Free energy of the spin-½ Ising antiferromagnet in a tilted field on the triangle-centred kagome lattice with two types of bond at T = 3

The infinite triangle-centred kagome lattice has sites A to E in each cell (x,y). With a bare letter meaning cell 0, the bonds of type 1 are the translates of B–C, B–C(−1,0), B–E, B–E(0,−1), C–E and C–E(1,−1); those of type 2 are the translates of A–B, A–C(−1,0), A–E(0,−1), B–D, C–D and D–E. Each site has Pauli matrices X, Y, Z, and H is the sum of ZᵢZⱼ over bonds of type 1, (1/2) ZᵢZⱼ over bonds of type 2 and −Xᵢ − Zᵢ over sites. Bound f = −T ln tr e^(−H/T) per site.

Bounds are rounded outwards (lower ones down, upper ones up). Gaps and their scale Δ come from the printed numbers, and Δ is rounded up.

Cover the lattice with copies of a tile of N sites. The product of their Gibbs states gives Nf ≤ −T ln tr e^(−H_tile/T) + ⟨cut bonds⟩ (Gibbs–Bogoliubov). For a lower bound, put bonds related by H's symmetries in one class, and divide each coupling in the tile by the share of its class that the tiles keep. H is then the mean of that tiling's symmetric images, and as f is concave in H, Nf is at least the scaled tile's free energy.

The tile 1 = A, 2 = B, 3 = C, 4 = D, 5 = E has the trace e^(2.19) + e^(1.71) + e^(1.64) + e^(1.44) + e^(1.26) + … ≈ 57.83, and the cut bonds add 0.113, so f ≤ −2.4119. Scaling 1–2, 2–4, 3–4, 4–5 by 3/2 and 2–3, 2–5, 3–5 by 2 makes the trace e^(2.48) + e^(2.03) + e^(1.98) + e^(1.75) + e^(1.51) + … ≈ 75.11, so f ≥ −2.5914.

These are the bounds from the tiles found to keep the most squared coupling, with times that leave out that search.
N | bonds kept | f ≥ | f ≤ | time
5 | 7 of 12 | −2.5914 | −2.4119 | 0.01 s
10 | 16 of 24 | −2.5809 | −2.4297 | 2 s

Now order the sites by y, then x, then letter. Give each a shield, a few earlier sites, and let h be its bonds to earlier sites plus its field. By strong subadditivity, f is at least the mean over sites of ⟨h⟩ − T[S(site and shield) − S(shield)]. Each term alone is at least −T ln λmax(R), where R is e^(−h/T) traced over the site.
A has the earlier neighbours C(−1,0), E(0,−1), and R has eigenvalues 2.112, 2.226 (×2), 2.582. Its shield then grows by E(1,−1), E(−1,0).
B has the earlier neighbours A, C(−1,0), E(0,−1), and R has eigenvalues 2.141 (×3), 2.372 (×3), 2.861, 3.662. Its shield then grows by E(1,−1).
C has the earlier neighbours B, E(1,−1), and R has eigenvalues 2.226 (×3), 3.218. Its shield then grows by E(2,−1), E(−1,0).
D has the earlier neighbours C, B, and R has eigenvalues 2.112, 2.226 (×2), 2.582. Its shield then grows by E(−1,0), E(2,−1).
E has the earlier neighbours D, C, B, and R has eigenvalues 2.141 (×3), 2.372 (×3), 2.861, 3.662. Its shield then grows by E(−1,0).
So −(3/5) ln(2.582 × 3.662 × 3.218 × 2.582 × 3.662) gives f ≥ −3.40. The Markov entropy decomposition instead minimizes that mean over density matrices that agree wherever their images under H's symmetries overlap, with shields grown to k sites. Its gap to the best tiling's f ≤ −2.4297 is given relative to Δ = 0.418, the most that the best lower bound lets f lie below −T ln 2.
k | unknown averages | f ≥ | gap/Δ | time
2 | 59 | −2.5100 | 19% | 0.2 s
3 | 299 | −2.5097 | 19% | 0.5 s
4 | 1526 | −2.4969 | 16% | 9 s

These are some uncertified averages in the density matrices that attain those bounds, with a dash where none of them holds the sites.
average | k = 2 | k = 3 | k = 4
⟨ZZ⟩ on B, C | −0.210 | −0.210 | −0.196
⟨ZZ⟩ on A, B | −0.052 | −0.052 | −0.056
⟨X⟩ on A | 0.310 | 0.310 | 0.310
⟨Z⟩ on A | 0.261 | 0.261 | 0.260
⟨X⟩ on B | 0.288 | 0.287 | 0.291
⟨Z⟩ on B | 0.091 | 0.091 | 0.091
⟨ZZ⟩ on A, E(1,−1) | – | −0.048 | 0.033
⟨ZZ⟩ on C(−1,0), E(1,−1) | – | −0.201 | −0.147
⟨ZZ⟩ on E(0,−1), E(1,−1) | – | 0.893 | 0.021

With translations as the only lattice symmetry, k = 2 gives −2.5200. For comparison, the high-temperature series −T ln 2 − (7/4)T⁻¹ + (5/2)T⁻² − (2789/480)T⁻³ is no bound. It is set beside the bounds on f here.
T | k = 2 ≥ | tiles ≤ | series
12 | −8.457 | −8.427 | −8.450
6 | −4.412 | −4.359 | −4.408
3 | −2.510 | −2.429 | −2.600
3/2 | −1.713 | −1.609 | −2.817
3/4 | −1.456 | −1.344 | −12.182